Barta's bound for the Heisenberg model on an 18-site fragment of the honeycomb lattice

For 18 spins 1/2, H = Σ Sᵢ·Sⱼ over 20 bonds: 1–3, 2–4, 3–4, 3–5, 4–6, 5–7, 6–8, 7–8, 7–9, 8–10, 9–11, 10–12, 11–12, 11–13, 12–14, 13–15, 14–16, 15–16, 15–17, 16–18. Bound the lowest energy E with total Sᶻ = 0, and the step from E to the lowest energy with Sᶻ = 1.

Bounds are rounded outwards (lower ones down, upper ones up) unless marked “about”. Errors and the step's range come from the printed bounds.

Rotating the sublattice {1,4,5,8,9,12,13,16,17} by π about z (Marshall) makes every exchange element −1/2, so E ≥ min Hψ/ψ for any ψ > 0 on the 48,620 configurations with 9 spins down. By Lieb–Mattis the ground state has spin (9 − 9)/2 = 0, so E is its energy. If a counts antiparallel bonds, ψ = 1 has Hψ/ψ = 5 − a. As a is at most 20 and averages 20×2×9×9/(18×17) = 180/17, −15 ≤ E ≤ −5.588.

Take ψ = tᵃ with t = 1.36. Exchanging an antiparallel bond's spins adds −½t^(the change in a) to the diagonal energy. The worst configuration at each a:
a | configurations | down spins of the worst | Hψ/ψ
20 | 2 | {1,4,5,8,9,12,13,16,17} | −5 − ½(4t⁻² + 12t⁻³ + 4t⁻⁴) ≥ −9.052
18 | 28 | {1,4,5,8,9,12,13,15,16} | −4 − ½(t² + 1 + 2t⁻¹ + 2t⁻² + 9t⁻³ + 3t⁻⁴) ≥ −8.929
17 | 112 | {1,4,5,8,9,11,12,16,17} | −3.5 − ½(t³ + 1 + 3t⁻¹ + 4t⁻² + 6t⁻³ + 2t⁻⁴) ≥ −8.927
16 | 348 | {1,2,5,6,7,10,11,15,16} | −3 − ½(2t + 4 + 4t⁻¹ + 2t⁻² + 4t⁻³) ≥ −9.167
15 | 1120 | {1,2,5,6,9,10,11,15,16} | −2.5 − ½(2t + 5 + 8t⁻¹) ≥ −9.302
14 | 2708 | {1,4,5,6,9,11,12,16,17} | −2 − ½(2t³ + 2t + 2 + 2t⁻¹ + 4t⁻² + 2t⁻³) ≥ −9.090
13 | 4912 | {1,2,5,8,9,10,13,15,16} | −1.5 − ½(t³ + 2t² + 3t + 2 + 2t⁻¹ + t⁻² + 2t⁻³) ≥ −9.051
12 | 7308 | {1,4,7,8,9,13,14,15,16} | −1 − ½(2t³ + 2t² + 3t + 1 + t⁻¹ + 2t⁻² + t⁻³) ≥ −9.013
11 | 8712 | {1,2,5,7,8,10,13,14,15} | −0.5 − ½(3t³ + t² + 2t + 3 + 2t⁻¹) ≥ −8.794
10 | 8244 | {1,2,5,7,8,10,13,15,16} | −½(4t³ + 2t² + 2t + 2) ≥ −9.241
9 | 6728 | {1,5,6,7,8,13,14,15,16} | 0.5 − ½(5t³ + 2t² + t + 1) ≥ −8.819
8 | 4708 | {1,3,4,6,9,11,12,14,17} | 1 − ½(6t³ + 2t²) ≥ −8.396
7 | 2336 | {1,3,4,5,6,11,12,13,14} | 1.5 − ½(6t³ + t²) ≥ −6.972
6 | 1004 | {1,3,5,7,8,10,13,15,17} | 2 − ½(2t⁴ + 4t³) ≥ −6.452
5 | 272 | {1,3,5,7,9,11,12,13,14} | 2.5 − ½(2t⁴ + 3t³) ≥ −4.695
4 | 66 | {1,3,5,7,9,11,13,15,17} | 3 − ½(4t⁴) ≥ −3.843
3 | 8 | {1,3…10} | 3.5 − ½(2t³ + t²) ≥ 0.059
2 | 4 | {1…9} | 4 − ½(2t³) ≥ 1.484
So E ≥ −9.302. Raising t worsens the row a = 10, and lowering it a = 15. Numerically, those values of a hold 0.82% and 19% of the true state's weight.

For comparison, H is the sum of the stars of 1, 2 and 3 bonds around {1,4,5,8,9,12,13,16,17}, with the minima −(1 + 2)/4, −(2 + 2)/4 and −(3 + 2)/4, so E ≥ −2×0.75 − 3×1 − 4×1.25 = −9.5.

The eigenvector certifies −8.09691 ≤ E ≤ −8.09690. Barta's and Rayleigh's bounds, each optimized, with parameters counted after symmetry and errors relative to that upper end:
  tᵃ (1 parameter, 0.1 s): −9.297 (15%) and −7.718 (4.7%)
  a factor per bond (6 parameters, 0.1 s): −8.846 (9.3%) and −7.856 (3.0%)
  + pairs at distance 2 (14 parameters, 0.3 s): −8.707 (7.5%) and −7.924 (2.1%)
  + all pairs (40 parameters, 1 s): −8.418 (4.0%) and −8.049 (0.59%)
Rayleigh's best t is about 1.562, and at its unrounded value Barta's bound is about −12.9.

With 8 spins down, such functions give [−8.35, −7.873]. So by them alone the singlet–triplet gap lies between −8.35 + 8.049 = −0.301 and −7.873 + 8.418 = 0.545, which doesn't even show its sign. That sector's eigenvector certifies [−7.94705, −7.94704], and the two eigenvectors narrow the difference to [0.14985, 0.14987].